Pairing of 23 active neutrons in orbits of a spherical Nilsson potential: quasi-spin bounds

Above a frozen core, the model keeps six levels (0f7/2, 1p3/2, 0f5/2, 1p1/2, 0g9/2, 1d5/2) at ε = 0, 2.6, 3.3, 4, 7, 10.3 MeV, with room for 4, 2, 3, 1, 5, 3 time-reversed pairs. Of the 23 neutrons, one in 1d5/2 stays unpaired (seniority 1), and its fixed energy 10.3 is left out. With p_j pairs in level j, and S₊ = Σ S_j₊ creating a pair in any state,
H = 5.2 p₂ + 6.6 p₃ + 8 p₄ + 14 p₅ + 20.6 p₆ − G S₊S₋, G = 3 MeV.
Bound the lowest energy E in this sector.

Bounds are rounded outwards (lower ones down, upper ones up), and the terms that go into them to the safe side. Gaps come from the printed numbers, unless stated otherwise.

Blocking leaves Ω = 4, 2, 3, 1, 5, 2 places for 11 pairs. The levels are quasi-spins 2, 1, 3/2, 1/2, 5/2, 1, with S_j₊S_j₋ = p_j(Ω_j − p_j + 1). The Fermi sea p = (4, 2, 3, 1, 1, 0) gives E ≤ 52.2 − 3·(4·1 + 2·1 + 3·1 + 1·1 + 1·5) = 7.2. The total quasi-spin is ≤ 17/2, so its Casimir gives S₊S₋ ≤ 11·7 = 77 and E ≥ 52.2 − 3·77 = −178.8. The state φ that attains 77 fills each level to 11/17, and has energy (11/17)·149.4 − 231 ≤ −134.3.

Cauchy–Schwarz. Here the hole ordering S₊S₋ = S₋S₊ + 5 does better. With weights w = 0.2, 0.14, 0.18, 0.07, 0.27, 0.14 of sum 1, S₋S₊ ≤ Σ S_j₋S_j₊/w_j, so H ≥ Σ f_j(p_j) − 15 with convex f_j:
f₁ = −(3/0.2)(p + 1)(4 − p), increments −30.0, 0, 30.0, 60.0
f₂ = 5.2 p − (3/0.14)(p + 1)(2 − p), increments 5.2, 48.1
f₃ = 6.6 p − (3/0.18)(p + 1)(3 − p), increments −10.1, 23.3, 56.6
f₄ = 8 p − (3/0.07)(p + 1)(1 − p), increments 50.9
f₅ = 14 p − (3/0.27)(p + 1)(5 − p), increments −19.3, 2.9, 25.1, 47.3, 69.6
f₆ = 20.6 p − (3/0.14)(p + 1)(2 − p), increments 20.6, 63.5
The 11 smallest increments end at 47.3 (next: 48.1) and give p = (3, 1, 2, 0, 4, 1), so E ≥ −60 − 37.66 − 36.8 − 42.86 + 0.44 − 22.26 − 15 ≥ −214.2.

Schur complement. The state φ draws 11 of 17 places without replacement, so its energy variance is (11·6/16)·[2077.48/17 − (149.4/17)²] ≤ 185.51. Orthogonal to φ the quasi-spin is ≤ 15/2, so S₊S₋ ≤ 10·6 and H ≥ 52.2 − 3·60 = −127.8. With φ's energy rounded down, the lower root of (−134.33 − E)(−127.8 − E) = 185.51 gives E ≥ −145.1.

Two-level pieces. Write H as a sum of five pieces, each with one step of the spectrum and a share of G, so that E is at least the sum of their minima. With q pairs above level k, a piece is tridiagonal in q, for two quasi-spins that Perron–Frobenius makes maximal.
k | piece | quasi-spins | q | lowest ≥
1 | 5.2 q − 0.69 S₊S₋ | 2, 13/2 | 7 to 11 | −10.95
2 | 1.4 q − 0.21 S₊S₋ | 3, 11/2 | 5 to 11 | −6.70
3 | 1.4 q − 0.24 S₊S₋ | 9/2, 4 | 2 to 8 | −11.73
4 | 6 q − 1.08 S₊S₋ | 5, 7/2 | 1 to 7 | −57.98
5 | 6.6 q − 0.78 S₊S₋ | 15/2, 1 | 0 to 2 | −53.05
Piece 1 has diagonal (−0.17, 4.34, 11.61, 21.64, 34.43) and off-diagonal −0.69·(√192, √270, √240, √132). Shifted by 10.95, its pivots are 10.8, 6.81, 3.68, 1.58, 5.6 > 0.
Piece 2 has diagonal (−1.61, −1.26, −0.07, 1.96, 4.83, 8.54, 13.09) and off-diagonal −0.21·(√216, √350, √384, 18, √200, √66). Shifted by 6.70, its pivots are 5.09, 3.57, 2.30, 1.31, 0.642, 1.51, 18 > 0.
Piece 5 has diagonal (−42.9, −41.76, −37.5) and off-diagonal −0.78·(√110, √120). Shifted by 53.05, its pivots are 10.2, 4.70, 0.0048 > 0.
Summing all five, E ≥ −140.41.

Barta. No off-diagonal element of H is positive, so E is at least the least local energy Hψ/ψ of any ψ > 0. With the amplitude Π x_j^p_j on each placement of the 11 pairs, Hψ/ψ = Σ 2ε_j p_j − G[11 + (Σ p_j/x_j)(Σ (Ω_j − p_j) x_j)]. For x = 1, 0.912, 0.89, 0.868, 0.769, 0.663, the five lowest of the 210 fillings p and the highest are
(4, 2, 3, 1, 0, 1): 58.8 − 3·(11 + 12.22414·4.508) ≥ −139.52
(4, 2, 3, 1, 1, 0): 52.2 − 3·(11 + 12.0163·4.402) ≥ −139.49
(4, 2, 3, 0, 0, 2): 71.4 − 3·(11 + 12.5804·4.713) ≥ −139.48
(0, 2, 1, 1, 5, 2): 136.2 − 3·(11 + 13.9872·5.78) ≥ −139.34
(0, 1, 2, 1, 5, 2): 137.6 − 3·(11 + 14.0143·5.802) ≥ −139.34
(0, 2, 3, 1, 5, 0): 108.2 − 3·(11 + 13.2178·5.326) ≥ −136.00
So E ≥ −139.52.

The projected BCS state (S₁₊ + 0.91 S₂₊ + 0.88 S₃₊ + 0.86 S₄₊ + 0.76 S₅₊ + 0.67 S₆₊)¹¹|blocked⟩/11! has a squared norm of about 336, the t¹¹ coefficient of (1 + t)⁴ (1 + 0.8281 t)² (1 + 0.7744 t)³ (1 + 0.7396 t) (1 + 0.5776 t)⁵ (1 + 0.4489 t)². It has ⟨p⟩ ≈ 2.91, 1.37, 2.01, 0.659, 2.99, 1.06 and, from unrounded values, Σ 2ε_j⟨p_j⟩ ≤ 89.4169 and ⟨S₊S₋⟩ ≥ 75.79985, so E ≤ 89.4169 − 3·75.79985 ≤ −137.982. Barta's least and greatest local energies Hψ/ψ for a converged ψ > 0 (210 components, 20 ms) give −137.986 ≤ E ≤ −137.985, with ⟨p⟩ ≈ 2.91, 1.37, 2.01, 0.659, 2.99, 1.06. That upper bound is a gain of 145.185 MeV on the sea, of which this projected state misses 0.0021%.

The column G = 3 gives the gap from each lower bound above to −137.985, as a share of that gain. The other two use their own gains, and retuned, unrounded bounds.
method | G = 0.75 | G = 3 | G = 12 | time
Casimir | 190% | 28% | 6.2% | <1 ms
Cauchy–Schwarz | 90% | 52% | 42% | 50 ms
Schur | 142% | 4.9% | 0.035% | <1 ms
two-level pieces | 37% | 1.7% | 0.087% | 0.1 s
Barta | 23% | 1.1% | 0.049% | 50 ms